A lower bound from overlapping impurity models for a C₁₁H₁₁ cation with one hexagon in the Hubbard model

The neutral parent is C₁₁H₁₁, with the SMILES [CH2]C(=CC=C)c1ccccc1. Its 11 carbons, numbered in that order, have one π orbital each, and the 11 bonds are 1–2–3–4–5, 6–7–8–9–10–11, 2–6 and 6–11. The Hamiltonian is H = −t Σ hᵢⱼ + U Σ nᵢ↑nᵢ↓, where hᵢⱼ = Σσ (c†ᵢσ cⱼσ + h.c.) hops along a bond. Here t = 1 and U = 3, so energies are in units of t.

We bound E₀, the lowest energy of this finite lattice model with 10 π electrons, by writing H as small impurity models plus free electrons.

Bounds are rounded outwards (lower ones down, upper ones up). Gaps and their percentages come from the printed numbers.

The Hückel levels are ±2.222, ±1.732, ±1.240, ±1, ±0.726 and 0, so 10 free electrons close a shell below a gap of 0.726. The best determinant found, which breaks spin symmetry with |n↑ − n↓| up to 0.75, gives −7.258 and a Lanczos vector of spin 0 over 213,444 determinants gives E₀ ≤ −8.544. The difference, 1.286, serves as the correlation energy.

Let P be the spin-summed density matrix of free electrons at a temperature τ. For τ = 0.7, the best of seven tried for single atoms, the chemical potential is −0.25 and the occupations, each rounded from its full value, are 1.89, 1.79, 1.61, 1.49, 1.33, 0.83, 0.40, 0.29, 0.21, 0.11 and 0.06. In P, atom i is tied to just one other orbital, its bath fᵢ ∝ Σ Pᵢⱼcⱼ over j ≠ i. Since 3n↑n↓ = 1.5(n − 1)² + 1.5(n − 1), we take from H, for each atom, the two-orbital piece 1.5(nᵢ − 1)² − vΣσ(c†ᵢσfᵢσ + h.c.) + a(nᵢ − 1) + b(Σσ f†ᵢσfᵢσ − 1), with fᵢ normalized. What remains has no interaction, and the lowest energies of all the parts add up to a lower bound, although the fᵢ overlap. A piece's lowest energy is taken over all electron numbers. Below, fᵢ is row i of 100P, rounded and without its smallest entries, for the first of the equivalent atoms; v, a and b are tuned; and the slack is the piece's mean in the symmetry-averaged trial state less its bound.

atoms | fᵢ ∝ | v | a | b | energy ≥ | slack
1 | 50c₂ − 5c₄ − 5c₇ − 5c₁₁ + 4c₃ + 3c₆ | 0.29 | 0.84 | 0.14 | −0.2341 | 0.103
2 | 50c₁ + 45c₃ + 40c₆ − 5c₅ − 4c₈ − 4c₁₀ + 3c₄ | 0.7 | 0.84 | 0.42 | −0.8584 | 0.097
3 | 49c₄ + 45c₂ + 4c₁ + 4c₅ − 4c₇ − 4c₁₁ | 0.49 | 0.9 | 0.31 | −0.5237 | 0.118
4 | 54c₅ + 49c₃ − 5c₁ − 4c₆ + 3c₂ | 0.75 | 0.68 | 0.23 | −0.9504 | 0.087
5 | 54c₄ − 5c₂ + 4c₃ | 0.34 | 0.84 | 0.18 | −0.3004 | 0.090
6 | 46c₇ + 46c₁₁ + 40c₂ − 10c₉ − 4c₄ + 3c₁ | 0.58 | 0.75 | 0.4 | −0.6447 | 0.125
7, 11 | 50c₈ + 46c₆ − 10c₁₀ − 5c₁ − 4c₃ + 3c₉ | 0.55 | 0.73 | 0.37 | −0.5952 | 0.089
8, 10 | 50c₇ + 49c₉ − 10c₁₁ − 4c₂ + 3c₁₀ | 0.6 | 0.64 | 0.33 | −0.6757 | 0.082
9 | 49c₈ + 49c₁₀ − 10c₆ + 3c₇ + 3c₁₁ | 0.59 | 0.71 | 0.42 | −0.6601 | 0.093

The 11 pieces add up to at least −6.7136. H's one-body matrix less theirs has eigenvalues e = −2.0950, −1.5641, −1.1316, −0.9719, −0.9688, −0.9664, −0.9653, −0.9652, −0.9224, −0.7765 and −0.4727, and the remainder is Σ e(n − 1) over those orbitals, plus (U/2)(10 − 11) = −1.5. With 10 electrons Σ e(n − 1) is at least −1.663, so E₀ ≥ −1.5 − 1.663 − 6.7136 = −9.8766. The 11 pieces' slacks add up to 1.055, which is 79% of the 1.3326 between this and the upper bound. The pieces take so much hopping that the gap at the Fermi level shrinks from 0.726 to almost nothing in the remainder.

With P unrounded, τ sets how far the baths reach. A piece can also be a bond with its baths (orthogonalized to it and each other), any one-body terms and tuned shares of U. Each bound is found and verified in about 0.2 s for atoms and 0.7 s for bonds, and gaps are shares of the correlation energy.

τ | neighbours' share of Σ Pᵢⱼ², i ≠ j | E₀ ≥ from 11 atoms | gap | E₀ ≥ from 11 bonds | gap
0.1 | 85% | −10.091 | 120% | −9.192 | 50%
0.2 | 89% | −10.015 | 114% | −9.179 | 49%
0.3 | 92% | −10.001 | 113% | −9.165 | 48%
0.5 | 96% | −9.901 | 106% | −9.107 | 44%
0.7 | 98% | −9.867 | 103% | −9.083 | 42%
1 | 99% | −9.910 | 106% | −9.118 | 45%
2 | 99.9% | −10.069 | 119% | −9.216 | 52%

At τ = 0.7, the 13 connected triples with their baths (up to six orbitals, 33 s) give E₀ ≥ −8.741, a gap of 15%. Without baths, the bounds and gaps are −13.840 (412%) for atoms, −11.902 (261%) for bonds, −10.010 (114%) for triples and −9.267 (56%) for connected sets of four. At best, −8.741 ≤ E₀ ≤ −8.544. At other U, the best of those temperatures give:

U | best determinant | E₀ ≤ | τ | E₀ ≥ from atoms | gap | τ | E₀ ≥ from bonds | gap
0.5 | −12.6751 | −12.7219 | 0.1 | −12.7792 | 122% | 0.1 | −12.7395 | 38%
1 | −11.515 | −11.701 | 0.1 | −11.926 | 121% | 0.1 | −11.772 | 38%
2 | −9.217 | −9.944 | 0.2 | −10.744 | 110% | 0.1 | −10.233 | 40%
4 | −5.966 | −7.463 | 1 | −9.211 | 117% | 1 | −8.243 | 52%
8 | −3.746 | −5.171 | 2 | −7.804 | 185% | 1 | −6.445 | 89%